Bounds on the magnetization curve of the spin-1 Heisenberg antiferromagnet on the anisotropic triangular lattice, J = (1, 3/4)

Spins 1 sit on the infinite anisotropic triangular lattice. Its 2D cell has one site (A), and A(0,1) is A shifted by (0,1) cells. Each cell's three bonds form two symmetry classes:
class 1, J₁ = 1: A–A(0,1), A–A(1,−1) (making a connected net)
class 2, J₂ = 3/4: A–A(1,0) (making chains)
H = Σ J Sᵢ·Sⱼ − h Σ Sᶻᵢ counts each bond once, with ħ = 1. Bound the ground-state energy per site e at every h ≥ 0, and the field h* at which all spins become polarized.

Decimal bounds and ranges are rounded outwards (lower ends down, upper ends up), the cone's coefficient of sin²θ up and its highest h down. Gaps and the trial energy's size come from the rounded bounds.

Let c₁, c₂ be the mean of ⟨S·S⟩ over each class, and m that of ⟨Sᶻ⟩. Then e = 2c₁ + (3/4)c₂ − hm. A piece with total spin T has Tᶻ ≤ T, so any rising line under its levels, plotted against T, is an operator inequality in Tᶻ. Averaged over the piece's symmetry copies, it holds for these means in any state. S₁, S₂, … are a piece's spins as listed, and a sum of spins shares its letter with its quantum number.

The bond A–A(0,1) has levels −2, −1, 1 at T = 0, 1, 2, so c₁ ≥ max[−2, 2m − 2, 4m − 3].
The bond A–A(1,0) likewise gives c₂ ≥ max[−2, 2m − 2, 4m − 3].
(a) On the triangle {A, A(1,0), A(0,1)}, T = S₁+S₂+S₃ gives S₁·S₂ + S₁·S₃ + S₂·S₃ = (1/2)T(T+1) − 3. Its lowest level for each T is −3, −2, 0, 3 at T = 0, 1, 2, 3, and Tᶻ averages to 3m. So
  2c₁ + c₂ ≥ max[−3, 3m − 3, 6m − 4, 9m − 6].
(b) On the bow tie {A, A(0,1), A(−1,1), A(0,−1), A(1,−1)}, K = S₂+S₃, L = S₄+S₅, M = K+L and T = S₁+M give 2S₁·M + S₄·S₅ + S₂·S₃ = T(T+1) − M(M+1) + (1/2)L(L+1) + (1/2)K(K+1) − 6. Its lowest level for each T is −7, −8, −8, −8, 0, 10 at T = 0, 1, 2, 3, 4, 5, and Tᶻ averages to 5m. So
  8c₁ + 2c₂ ≥ max[−8, 40m − 32, 50m − 40].

Minimizing e under these, with c₁ ≤ 1, c₂ ≤ 1 and |m| ≤ 1, gives a broken line:
h | optimal c₁, c₂ | optimal m | e ≥
0 to 3/2 | −1/2, −2 | 0 | −5/2
3/2 to 3 | −1, 0 | 1/3 | −2 − (1/3)h
3 to 11/2 | −6/5, 4/5 | 2/5 | −9/5 − (2/5)h
11/2 to 13/2 | −1, 1 | 1/2 | −5/4 − (1/2)h
13/2 to 35/4 | −1/3, 2/3 | 2/3 | −1/6 − (2/3)h
above 35/4 | 1, 1 | 1 | 11/4 − h
As e is concave in h, and its slope is at least −1, only the corners need proof, each by a positive combination of the inequalities. For example:
  h = 0: e = (1/2)(2c₁ + c₂) + (1/4)(4c₁ + c₂) ≥ −3/2 − 1 = −5/2
  h = 11/2: e = (1/2)(c₁ − 2m) + (3/4)(2c₁ + c₂ − 6m) ≥ −1 − 3 = −4
  h = 35/4: e = (1/2)(c₁ − 4m) + (3/4)(2c₁ + c₂ − 9m) ≥ −3/2 − 9/2 = −6

Trial states give upper bounds. In the cone state the spins have an azimuth advancing by 90° and 225° per cell along the axes, and one polar angle θ. So e ≤ −1.4142 sin²θ + (11/4) cos²θ − h cos θ, which is least at cos θ ≈ 0.1201 h, up to 1.
State 1 has all spins up: c₁ = 1, c₂ = 1 and m = 1, so e ≤ 11/4 − h.

The pieces are added one at a time below. Gaps are relative to 1.414, the size of the trial energy at h = 0. The last column is what the inequalities allow once e is at most the trial energy, before that is rounded.
h | e ≥ from bonds | with (a) | with (b) | e ≤ | gap | m over its saturated value
0 | −5.500 | −3.250 | −2.500 | −1.414 (cone) | 77% | ≤ 0.48
2 | −5.500 | −3.250 | −2.667 | −1.654 (cone) | 72% | ≤ 0.64
4 | −5.500 | −3.500 | −3.400 | −2.374 (cone) | 73% | ≤ 0.77
6 | −5.750 | −4.250 | −4.250 | −3.575 (cone) | 48% | 0.23 to 0.89
8 | −6.750 | −5.500 | −5.500 | −5.256 (cone) | 17% | 0.50 to 1.00

Above h = 35/4 the lower bound equals the polarized state's energy, so h* ≤ 35/4. The cone is lower than that state up to h = 8.328. So 8.328 ≤ h* ≤ 8.750.